Replacing the long-range repulsion in a 12-dot piece of the triangular lattice by a short-range lower bound

The dots, with one orbital each, lie on a triangular grid:

   1       2   3   4
 5   6   7       8   9
          10  11  12

The 17 nearest-neighbour bonds are 2–3–4, 5–6–7, 8–9, 10–11–12, 1–5, 1–6, 2–7, 3–8, 4–8, 4–9, 7–10, 8–11, 8–12 and 9–12. The Hamiltonian is H = −t Σ hᵢⱼ + U Σ nᵢ↑nᵢ↓ + Σ Vᵢⱼnᵢnⱼ, where hᵢⱼ = Σσ (c†ᵢσ cⱼσ + h.c.) hops along a bond. Here t = 1 and U = 4, so energies are in units of t. The last sum has each pair of dots once. At r spacings apart, Vᵢⱼ is 1.6/r rounded to 0.01.

E₀ is the lowest energy of this finite extended Hubbard model with three electrons. How much of the repulsion can a short-range model keep, while staying below it as an operator?

Bounds are rounded outwards (lower ones down, upper ones up), and the uniform repulsion W is rounded down. Errors come from the printed numbers.

Up to one-body terms the repulsion is ½Σᵢⱼ Vᵢⱼnᵢnⱼ, with Vᵢᵢ = U. Some of its rows are:
dot 1: 4.00, 0.80, 0.53, 0.40, 1.60, 1.60, 0.92, 0.44, 0.35, 0.60, 0.46, 0.37
dot 2: 0.80, 4.00, 1.60, 0.80, 0.60, 0.92, 1.60, 0.92, 0.60, 0.92, 0.80, 0.60
dot 3: 0.53, 1.60, 4.00, 1.60, 0.44, 0.60, 0.92, 1.60, 0.92, 0.80, 0.92, 0.80
dot 4: 0.40, 0.80, 1.60, 4.00, 0.35, 0.44, 0.60, 1.60, 1.60, 0.60, 0.80, 0.92
dot 5: 1.60, 0.60, 0.44, 0.35, 4.00, 1.60, 0.80, 0.40, 0.32, 0.60, 0.44, 0.35
dot 6: 1.60, 0.92, 0.60, 0.44, 1.60, 4.00, 1.60, 0.53, 0.40, 0.92, 0.60, 0.44

Put xᵢ = nᵢ − ρᵢ, with ρ = (0.26, 0.06, 0.23, 0.31, 0.3, 0.34, 0.1, 0.48, 0.32, 0.06, 0.23, 0.31) rounded from the density of H's numerical ground state and adjusted so that Σxᵢ = 0; all eigenvalues below are on such neutral vectors. If V − W is positive semidefinite on them, dropping ½x·(V − W)x can only lower the energy. This is Onsager's argument, and it leaves the repulsion W and a one-body potential. The simpler model's ground state, tried in the full H, also gives an upper bound. A uniform on-site W can be as large as V's least eigenvalue, 1.749, whose charge pattern is (0.06, −0.36, 0.37, −0.16, 0.08, −0.24, 0.45, −0.32, 0.25, −0.34, 0.36, −0.16). With W = 1.74, the dropped term's mean in H's numerical ground state is spread over V's eigenvectors as follows.

eigenvalue v | ⟨x²⟩ along it | ½(v − 1.74)⟨x²⟩
1.749 | 0.1966 | 0.001
1.956 | 0.2543 | 0.027
2.041 | 0.2040 | 0.031
2.070 | 0.3562 | 0.059
2.379 | 0.2805 | 0.090
2.417 | 0.2637 | 0.089
2.885 | 0.1693 | 0.097
2.975 | 0.2278 | 0.141
4.309 | 0.1598 | 0.205
4.462 | 0.1190 | 0.162
6.884 | 0.0281 | 0.072

A small semidefinite program then chooses, for each of three ranges, a W that is positive semidefinite on neutral vectors and makes that mean nearly least, and V − W ⪰ 0 is checked exactly after rounding. The longest-ranged W is not shown. The table has each entry where some W isn't 0.

dot or pair | V | W on-site | W up to one bond
1 | 4.00 | 2.40 | 3.43
2 | 4.00 | 1.53 | 2.31
3 | 4.00 | 1.69 | 3.02
4 | 4.00 | 2.13 | 3.01
5 | 4.00 | 2.36 | 3.67
6 | 4.00 | 2.09 | 3.10
7 | 4.00 | 1.16 | 2.41
8 | 4.00 | 2.05 | 2.89
9 | 4.00 | 1.60 | 2.81
10 | 4.00 | 1.62 | 2.27
11 | 4.00 | 1.66 | 3.01
12 | 4.00 | 2.16 | 3.01
1–5 | 1.60 | 0 | 1.20
1–6 | 1.60 | 0 | 0.93
2–3 | 1.60 | 0 | 0.62
2–7 | 1.60 | 0 | 0.28
3–4 | 1.60 | 0 | 0.76
3–8 | 1.60 | 0 | 0.63
4–8 | 1.60 | 0 | 0.63
4–9 | 1.60 | 0 | 0.61
5–6 | 1.60 | 0 | 1.05
6–7 | 1.60 | 0 | 0.47
7–10 | 1.60 | 0 | 0.28
8–9 | 1.60 | 0 | 0.57
8–11 | 1.60 | 0 | 0.62
8–12 | 1.60 | 0 | 0.63
9–12 | 1.60 | 0 | 0.62
10–11 | 1.60 | 0 | 0.59
11–12 | 1.60 | 0 | 0.76

Each interacting model's energy is certified by Cholesky factorization in every spin sector, in about 0.08 s. The best determinant found gives −6.057, which is 0.128 above the last row's upper bound. Errors are measured from that bound, as shares of this correlation energy.

W | largest eigenvalue of V − W | dropped term's mean in H's state | Σ⟨nᵢ↑nᵢ↓⟩ in the simpler model | E₀ ≥ | E₀ ≤ | lower bound's error
none (Hartree) | 6.88 | 2.939 | 0.16 | −9.443 | −5.476 | 2545%
uniform on-site | 5.14 | 0.974 | 0.10 | −7.248 | −6.037 | 830%
on-site | 4.87 | 0.719 | 0.10 | −7.062 | −5.906 | 685%
up to one bond | 2.10 | 0.167 | 0.09 | −6.368 | −6.164 | 143%
up to two bonds | 0.49 | 0.069 | 0.09 | −6.255 | −6.183 | 55%
all of V | 0.00 | 0.000 | 0.09 | −6.186 | −6.185 | –

Cutting V off in the fluctuations x, while keeping the one-body potential, isn't safe. Taking U alone or U and the bonds' Vᵢⱼ as W leaves least eigenvalues of −2.25 and −2.12 in V − W, and gives energies of about −4.635 and −5.967, both above E₀.